Uncertainty principles compared for a quadratic-plus-quartic potential in three dimensions

(a) A particle in three dimensions has H = −∇² + V with V = 4r⁴ + r²/4 (ħ²/2m = 1). E₀ is its lowest energy with angular momentum ℓ = 2. Find which inequalities for the kinetic energy T bound E₀, and how well.
(b) As in (a), with V = 4r⁴ + r².
(c) As in (a), with V = 4r⁴ + 9r².

Bounds are rounded outwards (lower ones down, upper ones up). Gaps and percentages come from the rounded numbers as printed.

(a) Writing ψ = r²Yf(r), with Y a spherical harmonic, makes f a radial function in 7 dimensions, with ∇²f = f″ + 6f′/r and weight r⁶.

The radial field r^q has divergence (q + 6)r^(q − 1), so Cauchy–Schwarz gives 4T⟨r^(2q)⟩ ≥ (q + 6)²⟨r^(q − 1)⟩². The power means ⟨r^k⟩^(1/k) grow with k.

Hardy, q = −1. T ≥ (25/4)⟨1/r²⟩, so H ≥ U = 4r⁴ + r²/4 + 25/(4r²), and
  r²(U − 41/4) = 4r⁶ + r⁴/4 − 41r²/4 + 25/4 = 4r²(r² − 3/4)² + (25/4)(r² − 1)² ≥ 0
gives E₀ ≥ 41/4 = 10.25.

Coulomb, q = 0. With s = 1/⟨1/r⟩, T ≥ 9/s², while ⟨r⁴⟩ ≥ s⁴ and ⟨r²⟩ ≥ s². So ⟨H⟩ ≥ F = 4s⁴ + s²/4 + 9/s², and
  s²(F − 66/5) = 4s⁶ + s⁴/4 − 66s²/5 + 9 = (s² − 1)²(4s² + 29/5) + (49/20)(s² − 8/7)² ≥ 0
gives E₀ ≥ 66/5 = 13.2.

Heisenberg, q = 1. With s = √⟨r²⟩, T ≥ 49/(4s²), while ⟨r⁴⟩ ≥ s⁴ and ⟨r²⟩ = s². So ⟨H⟩ ≥ F = 4s⁴ + s²/4 + 49/(4s²), and
  s²(F − 81/5) = 4s⁶ + s⁴/4 − 81s²/5 + 49/4 = (s² − 9/8)²(4s² + 29/4) + 2(s² − 99/80)² + 73/6400 ≥ 0
gives E₀ ≥ 81/5 = 16.2.

Upper bound. The mean energy of any trial state is at least E₀. The state f = e^(−ar²/2) has ⟨rⁿ⁺²⟩/⟨rⁿ⟩ = (n + 7)/(2a), and kinetic energy 7a/2. So ⟨H⟩ = 7a/2 + 63/a² + 7/(8a), which has a minimum near a = 3.33, and a = 7/2 gives E₀ ≤ 49/4 + 36/7 + 1/4 = 247/14 < 17.643.

A more flexible state does better. Take f = (1 + 6r²/5)φ with φ = e^(−21r²/10), so that f′/φ = −126r³/25 − 9r/5. Averaging over the normalized φ², ⟨rⁿ⁺²⟩/⟨rⁿ⟩ = 5(n + 7)/42, so ⟨r²⟩ = 5/6, ⟨r⁴⟩ = 25/28, ⟨r⁶⟩ = 1375/1176 and ⟨r⁸⟩ = 89375/49392. Then
  norm = ⟨36r⁴/25 + 12r²/5 + 1⟩ = 9/7 + 2 + 1 = 30/7
  kinetic = ⟨15876r⁶/625 + 2268r⁴/125 + 81r²/25⟩ = 297/10 + 81/5 + 27/10 = 243/5
  potential = ⟨144r⁸/25 + 249r⁶/25 + 23r⁴/5 + r²/4⟩ = 3575/343 + 4565/392 + 115/28 + 5/24 = 108595/4116
and E₀ ≤ (243/5 + 108595/4116)/(30/7) < 17.497.

So 16.200 ≤ E₀ ≤ 17.497, a gap of 7.4% of the height above the bottom of the well. Numerically (uncertified) E₀ ≈ 17.4794. On the same scale the lower bounds 10.250, 13.200 and 16.200 miss it by 41%, 24% and 7.3%, and the upper bounds 17.643 and 17.497 by 0.94% and 0.10%.

(b) Hardy, q = −1. T ≥ (25/4)⟨1/r²⟩, so H ≥ U = 4r⁴ + r² + 25/(4r²), and
  r²(U − 11) = 4r⁶ + r⁴ − 11r² + 25/4 = 4r²(r² − 1)² + 9(r² − 5/6)² ≥ 0
gives E₀ ≥ 11.

Coulomb, q = 0. With s = 1/⟨1/r⟩, T ≥ 9/s², while ⟨r⁴⟩ ≥ s⁴ and ⟨r²⟩ ≥ s². So ⟨H⟩ ≥ F = 4s⁴ + s² + 9/s², and
  s²(F − 14) = 4s⁶ + s⁴ − 14s² + 9 = (s² − 1)²(4s² + 9) ≥ 0
gives E₀ ≥ 14.

Heisenberg, q = 1. With s = √⟨r²⟩, T ≥ 49/(4s²), while ⟨r⁴⟩ ≥ s⁴ and ⟨r²⟩ = s². So ⟨H⟩ ≥ F = 4s⁴ + s² + 49/(4s²), and
  s²(F − 17) = 4s⁶ + s⁴ − 17s² + 49/4 = 4s²(s² − 1)² + 9(s² − 7/6)² ≥ 0
gives E₀ ≥ 17.

Upper bound. The state f = e^(−ar²/2) has ⟨rⁿ⁺²⟩/⟨rⁿ⟩ = (n + 7)/(2a), and kinetic energy 7a/2. So ⟨H⟩ = 7a/2 + 63/a² + 7/(2a), which has a minimum near a = 3.40, and a = 7/2 gives E₀ ≤ 49/4 + 36/7 + 1 = 515/28 < 18.393.

A more flexible state does better. Take f = (1 + 3r²/2)φ with φ = e^(−9r²/4), so that f′/φ = −27r³/4 − 3r/2. Averaging over the normalized φ², ⟨rⁿ⁺²⟩/⟨rⁿ⟩ = (n + 7)/9, so ⟨r²⟩ = 7/9, ⟨r⁴⟩ = 7/9, ⟨r⁶⟩ = 77/81 and ⟨r⁸⟩ = 1001/729. Then
  norm = ⟨9r⁴/4 + 3r² + 1⟩ = 7/4 + 7/3 + 1 = 61/12
  kinetic = ⟨729r⁶/16 + 81r⁴/4 + 9r²/4⟩ = 693/16 + 63/4 + 7/4 = 973/16
  potential = ⟨9r⁸ + 57r⁶/4 + 7r⁴ + r²⟩ = 1001/81 + 1463/108 + 49/9 + 7/9 = 10409/324
and E₀ ≤ (973/16 + 10409/324)/(61/12) = 120449/6588 < 18.284.

So 17.000 ≤ E₀ ≤ 18.284, a gap of 7.0% of the height above the bottom of the well. Numerically (uncertified) E₀ ≈ 18.2710. On the same scale the lower bounds 11.000, 14.000 and 17.000 miss it by 40%, 23% and 7.0%, and the upper bounds 18.393 and 18.284 by 0.67% and 0.071%.

(c) Hardy, q = −1. T ≥ (25/4)⟨1/r²⟩, so H ≥ U = 4r⁴ + 9r² + 25/(4r²), and
  r²(U − 137/8) = 4r⁶ + 9r⁴ − 137r²/8 + 25/4 = (r² − 2/3)²(4r² + 40/3) + (r² − 9/16)² + 53/6912 ≥ 0
gives E₀ ≥ 137/8 = 17.125.

Coulomb, q = 0. With s = 1/⟨1/r⟩, T ≥ 9/s², while ⟨r⁴⟩ ≥ s⁴ and ⟨r²⟩ ≥ s². So ⟨H⟩ ≥ F = 4s⁴ + 9s² + 9/s², and
  s²(F − 167/8) = 4s⁶ + 9s⁴ − 167s²/8 + 9 = 4s²(s² − 3/4)² + 15(s² − 37/48)² + 67/768 ≥ 0
gives E₀ ≥ 167/8 = 20.875.

Heisenberg, q = 1. With s = √⟨r²⟩, T ≥ 49/(4s²), while ⟨r⁴⟩ ≥ s⁴ and ⟨r²⟩ = s². So ⟨H⟩ ≥ F = 4s⁴ + 9s² + 49/(4s²), and
  s²(F − 399/16) = 4s⁶ + 9s⁴ − 399s²/16 + 49/4 = (s² − 7/8)²(4s² + 16) ≥ 0
gives E₀ ≥ 399/16 = 24.9375.

Upper bound. The state f = e^(−ar²/2) has ⟨rⁿ⁺²⟩/⟨rⁿ⟩ = (n + 7)/(2a), and kinetic energy 7a/2. So ⟨H⟩ = 7a/2 + 63/a² + 63/(2a), which has a minimum near a = 4.19, and a = 13/3 gives E₀ ≤ 91/6 + 567/169 + 189/26 = 13076/507 < 25.7910.

A more flexible state does better. Take f = (1 + 2r²/3)φ with φ = e^(−5r²/2), so that f′/φ = −10r³/3 − 11r/3. Averaging over the normalized φ², ⟨rⁿ⁺²⟩/⟨rⁿ⟩ = (n + 7)/10, so ⟨r²⟩ = 7/10, ⟨r⁴⟩ = 63/100, ⟨r⁶⟩ = 693/1000 and ⟨r⁸⟩ = 9009/10000. Then
  norm = ⟨4r⁴/9 + 4r²/3 + 1⟩ = 7/25 + 14/15 + 1 = 166/75
  kinetic = ⟨100r⁶/9 + 220r⁴/9 + 121r²/9⟩ = 77/10 + 77/5 + 847/90 = 1463/45
  potential = ⟨16r⁸/9 + 28r⁶/3 + 16r⁴ + 9r²⟩ = 1001/625 + 1617/250 + 252/25 + 63/10 = 15281/625
and E₀ ≤ (1463/45 + 15281/625)/(166/75) = 160202/6225 < 25.7353.

So 24.9375 ≤ E₀ ≤ 25.7353, a gap of 3.1% of the height above the bottom of the well. Numerically (uncertified) E₀ ≈ 25.72972. On the same scale the lower bounds 17.1250, 20.8750 and 24.9375 miss it by 33%, 19% and 3.1%, and the upper bounds 25.7910 and 25.7353 by 0.24% and 0.022%.